Uncertainty principles compared for a three-term power-law potential in four dimensions

(a) A particle in four dimensions has H = −∇² + V with V = r²/2 + r/2 + 8/r² (ħ²/2m = 1). E₀ is its lowest energy. Find which inequalities for the kinetic energy T bound E₀, and how well.
(b) As in (a), with V = r²/2 + 4r + 8/r².

Bounds are rounded outwards (lower ones down, upper ones up). Gaps and percentages come from the rounded numbers as printed.

(a) The ground state has no node, so work among radial states. Here ∇²ψ = ψ″ + 3ψ′/r, with weight r³.

The radial field r^q has divergence (q + 3)r^(q − 1), so Cauchy–Schwarz gives 4T⟨r^(2q)⟩ ≥ (q + 3)²⟨r^(q − 1)⟩². The power means ⟨r^k⟩^(1/k) grow with k.

Hardy, q = −1. T ≥ ⟨1/r²⟩, so H ≥ U = r²/2 + r/2 + 9/r², and
  r²(U − 209/40) = r⁴/2 + r³/2 − 209r²/40 + 9 = r(r − 19/10)²(r/2 + 12/5) + (209/100)(r − 114/55)² + 144/6875 ≥ 0
gives E₀ ≥ 209/40 = 5.225.

Coulomb, q = 0. With s = 1/⟨1/r⟩, T ≥ 9/(4s²), while ⟨r²⟩ ≥ s², ⟨r⟩ ≥ s and ⟨1/r²⟩ ≥ 1/s². So ⟨H⟩ ≥ F = s²/2 + s/2 + 41/(4s²), and
  s²(F − 139/25) = s⁴/2 + s³/2 − 139s²/25 + 41/4 = (s − 2)²(s²/2 + 5s/2 + 1) + (36/25)(s − 25/12)² ≥ 0
gives E₀ ≥ 139/25 = 5.56.

Intermediate, q = 1/2. With s = ⟨r⟩, ⟨1/√r⟩² ≥ 1/s and T ≥ 49/(16s²), while ⟨r²⟩ ≥ s², ⟨r⟩ = s and ⟨1/r²⟩ ≥ 1/s². So ⟨H⟩ ≥ F = s²/2 + s/2 + 177/(16s²), and
  s²(F − 86/15) = s⁴/2 + s³/2 − 86s²/15 + 177/16 = s(s − 2)²(s/2 + 5/2) + (34/15)(s − 75/34)² + 9/272 ≥ 0
gives E₀ ≥ 86/15 > 5.7333.

Heisenberg, q = 1. With s = √⟨r²⟩, T ≥ 4/s². But ⟨r⟩ ≤ s points the wrong way for r/2, so the minimum of s²/2 + s/2 + 12/s², about 5.976, is not shown to be a bound.

Upper bound. The mean energy of any trial state is at least E₀. The state ψ = r² e^(−a²r²/2) has ⟨rⁿ⁺²⟩/⟨rⁿ⟩ = (n + 8)/(2a²) and ⟨r⟩ = 35√π/(32a), and kinetic energy 4a²/3. So ⟨H⟩ = 4a²/3 + 2/a² + 35√π/(64a) + 8a²/3, which has a minimum near a = 0.883, and a = 7/8 gives E₀ ≤ 49/48 + 128/49 + 5√π/8 + 49/24 = 4449/784 + 5√π/8 < 6.7826.

So 5.7333 ≤ E₀ ≤ 6.7826, a gap of 58% of the zero-point energy (1.81). Numerically (uncertified) E₀ ≈ 6.78129. On the same scale the lower bounds 5.2250, 5.5600 and 5.7333 miss it by 86%, 67% and 58%, and the upper by 0.072%.

(b) Hardy, q = −1. T ≥ ⟨1/r²⟩, so H ≥ U = r²/2 + 4r + 9/r², and
  r²(U − 278/25) = r⁴/2 + 4r³ − 278r²/25 + 9 = (r − 3/2)²(r²/2 + 11r/2 + 7/8) + (169/50)(r − 75/52)² ≥ 0
gives E₀ ≥ 278/25 = 11.12.

Coulomb, q = 0. With s = 1/⟨1/r⟩, T ≥ 9/(4s²), while ⟨r²⟩ ≥ s², ⟨r⟩ ≥ s and ⟨1/r²⟩ ≥ 1/s². So ⟨H⟩ ≥ F = s²/2 + 4s + 41/(4s²), and
  s²(F − 93/8) = s⁴/2 + 4s³ − 93s²/8 + 41/4 = s(s − 3/2)²(s/2 + 11/2) + (15/4)(s − 33/20)² + 13/320 ≥ 0
gives E₀ ≥ 93/8 = 11.625.

Intermediate, q = 1/2. With s = ⟨r⟩, ⟨1/√r⟩² ≥ 1/s and T ≥ 49/(16s²), while ⟨r²⟩ ≥ s², ⟨r⟩ = s and ⟨1/r²⟩ ≥ 1/s². So ⟨H⟩ ≥ F = s²/2 + 4s + 177/(16s²), and
  s²(F − 1199/100) = s⁴/2 + 4s³ − 1199s²/100 + 177/16 = (s − 8/5)²(s²/2 + 28s/5 + 209/100) + (64/25)(s − 239/160)² ≥ 0
gives E₀ ≥ 1199/100 = 11.99.

Heisenberg, q = 1. With s = √⟨r²⟩, T ≥ 4/s². But ⟨r⟩ ≤ s points the wrong way for 4r, so the minimum of s²/2 + 4s + 12/s², about 12.36, is not shown to be a bound.

Upper bound. The state ψ = r² e^(−a²r²/2) has ⟨rⁿ⁺²⟩/⟨rⁿ⟩ = (n + 8)/(2a²) and ⟨r⟩ = 35√π/(32a), and kinetic energy 4a²/3. So ⟨H⟩ = 4a²/3 + 2/a² + 35√π/(8a) + 8a²/3, which has a minimum near a = 1.12, and a = 9/8 gives E₀ ≤ 27/16 + 128/81 + 35√π/9 + 27/8 < 13.536.

So 11.990 ≤ E₀ ≤ 13.536, a gap of 54% of the zero-point energy (2.87). Numerically (uncertified) E₀ ≈ 13.5267. On the same scale the lower bounds 11.120, 11.625 and 11.990 miss it by 84%, 66% and 54%, and the upper by 0.32%.